Free energy of the spin-½ Ising ferromagnet in a tilted field on the medial martini lattice at T = 3

The infinite medial martini lattice has sites A to F in each cell (x,y). The bonds are A–B, A–C, A–E(1,−1), A–F(0,−1), B–C, B–D, B–E, C–D, C–F, D–E, D–F, E–F(−1,0) and their translates, where a bare letter means cell 0. Each site has Pauli matrices X, Y, Z, and H is the sum of −ZᵢZⱼ over bonds and −Xᵢ − Zᵢ over sites. Bound f = −T ln tr e^(−H/T) per site.

Bounds are rounded outwards (lower ones down, upper ones up). Gaps and their scale Δ come from the printed numbers, and Δ is rounded up.

Cover the lattice with copies of a tile of N sites. The product of their Gibbs states gives Nf ≤ −T ln tr e^(−H_tile/T) + ⟨cut bonds⟩ (Gibbs–Bogoliubov).

The tile 1 = A, 2 = B, 3 = C, 4 = D, 5 = E, 6 = F has the trace e^(5.26) + e^(3.21) + 2e^(3.20) + e^(2.15) + 2e^(2.06) + … ≈ 359.56, and the cut bonds add −1.1618, so f ≤ −3.1360.

Now order the sites by y, then x, then letter. Give each a shield, a few earlier sites, and let h be its bonds to earlier sites plus its field. By strong subadditivity, f is at least the mean over sites of ⟨h⟩ − T[S(site and shield) − S(shield)]. Each term alone is at least −T ln λmax(R), where R is e^(−h/T) traced over the site.
A has the earlier neighbours E(1,−1), F(0,−1), and R has eigenvalues 2.226 (×3), 3.2179. Its shield then grows by F(−1,0).
B has the earlier neighbour A, and R has eigenvalues 2.112, 2.5818. Its shield then grows by F(−1,0), E(2,−1).
C has the earlier neighbours B, A, and R has eigenvalues 2.226 (×3), 3.2179. Its shield then grows by F(−1,0).
D has the earlier neighbours C, B, and R has eigenvalues 2.226 (×3), 3.2179. Its shield then grows by F(−1,0).
E has the earlier neighbours D, B, F(−1,0), and R has eigenvalues 2.112 (×3), 2.582 (×4), 4.2056.
F has the earlier neighbours D, C, and R has eigenvalues 2.226 (×3), 3.2179. Its shield then grows by E(2,−1).
So −(1/2) ln(3.2179 × 2.5818 × 3.2179 × 3.2179 × 4.2056 × 3.2179) gives f ≥ −3.53. The Markov entropy decomposition instead minimizes that mean over density matrices that agree wherever their images under H's symmetries overlap, with shields grown to k sites. Its gap to the best tiling's f ≤ −3.1360 is given relative to Δ = 1.17, the most that the best lower bound lets f lie below −T ln 2.
k | unknown averages | f ≥ | gap/Δ | time
1 | 132 | −3.2483 | 9.6% | 0.3 s
2 | 151 | −3.2464 | 9.4% | 0.3 s
3 | 539 | −3.2405 | 8.9% | 0.8 s

These are some uncertified averages in the density matrices that attain those bounds, with a dash where none of them holds the sites.
average | k = 1 | k = 2 | k = 3
⟨ZZ⟩ on A, B | 0.758 | 0.763 | 0.766
⟨ZZ⟩ on A, E(1,−1) | 0.769 | 0.763 | 0.765
⟨ZZ⟩ on B, C | 0.768 | 0.766 | 0.775
⟨X⟩ on A | 0.203 | 0.202 | 0.202
⟨Z⟩ on A | 0.828 | 0.833 | 0.848
⟨X⟩ on B | 0.203 | 0.203 | 0.202
⟨Z⟩ on B | 0.832 | 0.834 | 0.845
⟨ZZ⟩ on B, F(−1,0) | 0.872 | 0.761 | 0.732
⟨ZZ⟩ on A, F(−1,0) | – | 0.955 | 0.753

With translations as the only lattice symmetry, k = 2 gives −3.2521. For comparison, the high-temperature series −T ln 2 − 2T⁻¹ − (17/6)T⁻² − (16/3)T⁻³ is no bound. It is set beside the bounds on f here.
T | k = 2 ≥ | tiles ≤ | series
12 | −8.517 | −8.485 | −8.507
6 | −4.622 | −4.554 | −4.596
3 | −3.247 | −3.136 | −3.258
3/2 | −3.103 | −3.062 | −5.213
3/4 | −3.101 | −3.080 | −20.866